Exactly solvable pieces for the mixed-spin (5/2, 1) Heisenberg model on a 2/5-depleted body-centred cubic lattice, J = (2/3, 1)

Spins 5/2 (A sites) and 1 (B sites) sit on an infinite body-centred cubic lattice with 2/5 of its sites removed. Its 3D cell has three sites (A1, A2, B), and A2(0,−1,0) is A2 shifted by (0,−1,0) cells. Each cell's five bonds form two symmetry classes:
class 1, J₁ = 2/3: A1–A2, A1–A2(0,−1,0), A1–A2(−1,−1,0) (making sheets)
class 2, J₂ = 1: A1–B(0,0,1), A2–B (making three-site paths)
H = Σ J Sᵢ·Sⱼ counts each bond once, with ħ = 1. Bound the ground-state energy per site, e.

Decimal bounds are rounded outwards (lower ones down, upper ones up). Gaps and percentages come from the printed numbers.

Let cₖ be the mean of ⟨S·S⟩ over class k. The classes have 1 and 2/3 bonds per site, so e = (2/3)c₁ + (2/3)c₂. An operator inequality on a small piece, averaged over its symmetry copies, constrains c₁ and c₂ in any state. Minimizing e under such constraints gives a lower bound. A piece's sites are numbered as listed, and a sum of spins shares its letter with its quantum number.

Single bonds allow −35/4 ≤ c₁ ≤ 25/4 for spins 5/2 and 5/2 and −7/2 ≤ c₂ ≤ 5/2 for spins 1 and 5/2, so e ≥ −49/6, with the optimum c = (−35/4, −7/2).

Stars.
(a) On the two-arm star {B, A2, A1(0,0,−1)}, K = S₂+S₃ and T = S₁+K give S₁·K = (1/2)T(T+1) − (1/2)K(K+1) − 1, with minimum −6 at (K, T) = (5, 4) (next −5 at (4, 3), then −4 at (3, 2)). Its two bonds of class 2 give 2c₂ ≥ −6, which the last optimum's −7 violates.
(b) On the four-arm star {A1, B(0,0,1), A2, A2(0,−1,0), A2(−1,−1,0)}, K = S₂+S₃+S₄+S₅ and T = S₁+K give S₁·K = (1/2)T(T+1) − (1/2)K(K+1) − 35/8, with minimum −95/4 at (K, T) = (17/2, 6) (next −85/4 at (15/2, 5), then −75/4 at (13/2, 4)). Its bonds 1–3, 1–4, 1–5 (class 1) and 1–2 (class 2) give 3c₁ + c₂ ≥ −95/4, which the last optimum's −119/4 violates.
By (a) and (b), e = (2/9)(2c₂) + (2/9)(3c₁ + c₂) ≥ −4/3 − 95/18 = −119/18, now at c = (−83/12, −3).

Trial states give upper bounds.
Put A2 down and A1 and B up, reversing with each step along the third axis. Then 3 of 3 and 2 of 2 bonds are antiparallel, so c = (−25/4, −5/2) and e ≤ −35/6 < −5.8333.
On each antiparallel bond, with i up and j down, now apply exp(−2iθ SˣᵢSʸⱼ), and write s = sin θ, u = cos θ. These gates commute, and a partner of spin S shortens a site's mean spin by u^(2S). Summing 2S over a site's partners gives m = 17 (A1, A2) and 10 (B). With g = uᵐ⁻¹, a gated bond's ⟨S·S⟩ is multiplied by gᵢgⱼ + s(gᵢ + gⱼ):
  c₁ = −(25/4)u³² − (25/2)su¹⁶
  c₂ = −(5/2)u²⁵ − (5/2)su⁹ − (5/2)su¹⁶
At s = 0.06, c ≈ (−6.6282, −2.6831) and e ≤ −6.2075.

Each row keeps the pieces above it, except in the last column. Gaps run from the exact fractions above to the −6.2075 of the gated state, relative to its magnitude.
pieces added | inequalities kept for these pieces (the strongest for each left side) | e ≥ | gap | e ≥ from these and single bonds
single bonds | 4 | −8.1667 | 32% | −8.1667
stars | 5 | −6.6112 | 6.5% | −6.6112
Of the inequalities kept in all rows together, three aren't printed above, as no bound in the table needs them.

So −6.6112 ≤ e ≤ −6.2075. The gated state leaves slack 0.6338 in (a) and 1.1823 in (b). Multiplied by 2/9 and 2/9, that is 35% and 65% of the gap of 0.4037. With e ≤ −6.2075, the inequalities above force −7.220 ≤ c₁ ≤ −6.311; −3.000 ≤ c₂ ≤ −2.091. Separable pairs have c₁ ≥ −25/4, so there are entangled bonds in class 1.